Building Bazley's bound for ¹Σ⁺, ³Σ⁺ and ³Π in BHe⁵⁺ at R = 2 bohr

Two electrons move in the continuum around fixed nuclei: B and He are a distance R apart, where R = 2. In atomic units Ĥ = h₁ + h₂ + 1/r₁₂, with h = −∇²/2 − 5/r_B − 2/r_He. Energies omit the nuclear repulsion, 10/2 = 5. The point group is C∞v, of whose rotations about the z axis only multiples of 45° are used to sort the states. In each of the sectors ¹Σ⁺ (totally symmetric), ³Σ⁺ and ³Π (transforming like x), the levels are E₀ ≤ E₁ ≤ …, with each multiplet counted once. Which configurations carry the lower bound on E₀?

Bounds are rounded outwards (lower ones down, upper ones up). Gaps and percentages come from the printed numbers.

The states of h below −1.59 are counted by the eigenvalues above 1 of its Birman–Schwinger kernel. Expanding that in 1300 Sturmians, with a bound on the rest, shows that eigenvalue number 19 is at most 0.967, so there are only 18: 8×σ + 4×π + δ. Gaussian orbitals |i⟩ approximate those, and 3×π + 6×σ + δ more, marked °, allow for correlation. Bounds on their residuals prove h ≥ Σ eᵢ|i⟩⟨i| − 1.59(1 − P), where P projects on all 32. These are the main ones used below, with their radius about the centre of charge, their mean inverse distance from each kind of centre (which shows where they sit) and their e:

orbital | √⟨r²⟩ | ⟨1/r_B⟩ | ⟨1/r_He⟩ | e
1σ | 0.665 | 5.00 | 0.50 | −13.506
2σ | 1.23 | 0.86 | 1.43 | −4.852
1π | 1.18 | 1.26 | 0.50 | −4.089
3σ | 1.52 | 1.28 | 0.39 | −3.889
4σ | 1.4 | 0.98 | 1.43 | −3.827
2π | 1.8 | 0.62 | 0.69 | −2.556
5σ | 2.3 | 0.55 | 0.55 | −2.290
3π | 2.5 | 0.60 | 0.34 | −2.039
6σ | 2.9 | 0.60 | 0.27 | −1.922
8σ | 2.9 | 0.43 | 0.61 | −1.800
4π | 2.6 | 0.47 | 0.52 | −1.646
5π° | 2.1 | 1.01 | 0.40 | −1.067
9σ° | 1.9 | 1.00 | 0.66 | −0.998
10σ° | 2.3 | 1.08 | 0.37 | −0.705
7π° | 0.88 | 3.48 | 0.50 | 5.693
14σ° | 0.88 | 7.32 | 0.48 | 8.873

Without repulsion a configuration has its bare energy, the sum of its e. A state with an electron outside P is only known to lie above −13.506 − 1.59 = −15.096, a ceiling on every bound from these orbitals. Bazley's projection restores part of the repulsion: by Cauchy–Schwarz, 1/r₁₂ is at least the operator that is (Q r₁₂ Q)⁻¹ on a set Q of configurations and 0 elsewhere, so that replacement lowers every level. A bound is set either by an eigenvalue of the matrix inside Q or by something left outside. Q starts from the lowest configuration. Each later step adds the lowest one outside if that holds the bound down, and otherwise the one that gains most at that step. The first few give a certificate: with their bare energies D on a diagonal and a rounded matrix M ≥ Q r₁₂ Q, completing squares in D + M⁻¹ − x leaves as many negative ones as there are eigenvalues below x. That is done with the exact M⁻¹ and shown rounded, without terms under 0.0005, and rounding M and x can leave it a little below the table's row for the same configurations. The conclusions use each table's last row, and not these short certificates.

¹Σ⁺ has 14·15/2 (σ⊗σ) + 7·8/2 (π⊗π) + 2·3/2 (δ⊗δ) = 136 configurations. From above, 128 correlated Gaussians give −24.0336, which leaves 2.9784 to recover from bare (1σ)².

added to Q | its bare energy | bound set by | E₀ ≥ | recovered
(1σ)² | −13.506 − 13.506 = −27.012 | Q's matrix | −24.727 | 76.7%
1σ 14σ° | −13.506 + 8.873 = −4.633 | Q's matrix | −24.678 | 78.4%
1σ 3σ | −13.506 − 3.889 = −17.395 | Q's matrix | −24.623 | 80.2%
1σ 10σ° | −13.506 − 0.705 = −14.211 | Q's matrix | −24.599 | 81.0%
1σ 6σ | −13.506 − 1.922 = −15.428 | Q's matrix | −24.561 | 82.3%
(7π°)² | 5.693 + 5.693 = 11.386 | Q's matrix | −24.545 | 82.8%
1σ 9σ° | −13.506 − 0.998 = −14.504 | Q's matrix | −24.530 | 83.3%
all 136 |  | Q's matrix | −24.251 | 92.7%

For the first three, with x = −24.632:

rows of M | rows of M⁻¹, to four decimals | diagonal of D + M⁻¹ − x
0.439  −0.071  −0.099 | 2.3946  0.3823  0.2434 | 0.0146
−0.071  0.504  −0.093 | 0.3823  2.0760  0.2062 | 22.0750
−0.099  −0.093  1.120 | 0.2434  0.2062  0.9315 | 8.1685

The quadratic form is about 22.075(v₂ + 0.017v₁ + 0.009v₃)² + 8.167(v₃ + 0.029v₁)² + 0.0010v₁². Outside Q nothing is below 1σ 2σ at −18.358, so E₀ ≥ −24.632, against the table's −24.623.

³Σ⁺ has 14·13/2 (σ⊗σ) + 7·6/2 (π⊗π) + 2·1/2 (δ⊗δ) = 113 configurations. From above, 256 correlated Gaussians give −17.6604, which leaves 0.6976 to recover from bare 1σ 2σ.

added to Q | its bare energy | bound set by | E₀ ≥ | recovered
1σ 2σ | −13.506 − 4.852 = −18.358 | Q's matrix | −17.720 | 91.5%
1σ 4σ | −13.506 − 3.827 = −17.333 | Q's matrix | −17.697 | 94.8%
1σ 5σ | −13.506 − 2.290 = −15.796 | Q's matrix | −17.690 | 95.8%
1σ 9σ° | −13.506 − 0.998 = −14.504 | Q's matrix | −17.685 | 96.5%
2σ 3σ | −4.852 − 3.889 = −8.741 | Q's matrix | −17.683 | 96.8%
2σ 4σ | −4.852 − 3.827 = −8.679 | Q's matrix | −17.682 | 96.9%
1σ 8σ | −13.506 − 1.800 = −15.306 | Q's matrix | −17.681 | 97.0%
all 113 |  | Q's matrix | −17.669 | 98.8%

For the first three, with x = −17.691:

rows of M | rows of M⁻¹, to four decimals | diagonal of D + M⁻¹ − x
1.567  −0.489  −0.216 | 0.7145  0.2173  0.0622 | 0.0475
−0.489  1.596  0.042 | 0.2173  0.6929  0.0076 | 1.0509
−0.216  0.042  2.335 | 0.0622  0.0076  0.4339 | 2.3289

The quadratic form is about 2.329(v₃ + 0.027v₁ + 0.003v₂)² + 1.051(v₂ + 0.207v₁)² + 0.0010v₁². Outside Q nothing is below 1σ 3σ at −17.395, so E₀ ≥ −17.691, against the table's −17.690.

³Π has 14·7 (σ⊗π) + 7·2 (π⊗δ) = 112 configurations. From above, 128 correlated Gaussians give −16.5306, which leaves 1.0644 to recover from bare 1σ 1π.

added to Q | its bare energy | bound set by | E₀ ≥ | recovered
1σ 1π | −13.506 − 4.089 = −17.595 | Q's matrix | −16.660 | 87.8%
1σ 3π | −13.506 − 2.039 = −15.545 | Q's matrix | −16.639 | 89.8%
1σ 5π° | −13.506 − 1.067 = −14.573 | Q's matrix | −16.616 | 92.0%
1σ 2π | −13.506 − 2.556 = −16.062 | Q's matrix | −16.603 | 93.2%
1σ 7π° | −13.506 + 5.693 = −7.813 | Q's matrix | −16.594 | 94.0%
1π 3σ | −4.089 − 3.889 = −7.978 | Q's matrix | −16.590 | 94.4%
1σ 4π | −13.506 − 1.646 = −15.152 | Q's matrix | −16.587 | 94.7%
all 112 |  | Q's matrix | −16.545 | 98.6%

For the first three, with x = −16.617:

rows of M | rows of M⁻¹, to four decimals | diagonal of D + M⁻¹ − x
1.069  −0.268  −0.179 | 1.0025  0.1608  0.1595 | 0.0245
−0.268  2.230  −0.563 | 0.1608  0.5153  0.1885 | 1.5873
−0.179  −0.563  1.692 | 0.1595  0.1885  0.6706 | 2.7146

The quadratic form is about 2.715(v₃ + 0.059v₁ + 0.069v₂)² + 1.574(v₂ + 0.095v₁)² + 0.0009v₁². Outside Q nothing is below 1σ 2π at −16.062, so E₀ ≥ −16.617, against the table's −16.616.

Taking out of the full Q every configuration with an orbital of one symmetry lowers the bounds by:

orbitals | ¹Σ⁺ | ³Σ⁺ | ³Π
σ | 2.761 (to bare (1σ)²) | 0.689 (to bare 1σ 2σ) | 1.050 (to bare 1σ 1π)
π | 0.090 | 0.003 | 1.050 (to bare 1σ 1π)
δ | 0.001 | under 0.001 | 0.011

The full bounds took 8.6 s. In the vector that attains each (uncertified), the slack comes from the projected repulsion and from replacing h by e. Those two parts reach from the unrounded bound up to that vector's own true energy, and so need not add up to the gap to the Gaussians' upper bound. That gap is also given relative to the ionization energy (the ion's ground energy, from a separate trial function, less this level's upper bound: −13.501 + 24.033 = 10.532 for ¹Σ⁺, −13.501 + 17.660 = 4.159 for ³Σ⁺, −13.501 + 16.530 = 3.029 for ³Π).

sector | leading weights | true − projected repulsion | ⟨h₁ + h₂⟩ − bare | gap
¹Σ⁺ | (1σ)² 0.992, 1σ 3σ 0.0023 | 2.8805 − 2.6664 = 0.2141 | 0.0180 | 0.2174 (2.1%)
³Σ⁺ | 1σ 2σ 0.944, 1σ 4σ 0.052, 1σ 5σ 0.0012 | 0.6308 − 0.6288 = 0.0020 | 0.0065 | 0.0086 (0.21%)
³Π | 1σ 1π 0.963, 1σ 2π 0.017, 1σ 3π 0.013 | 0.9821 − 0.9746 = 0.0075 | 0.0113 | 0.0144 (0.48%)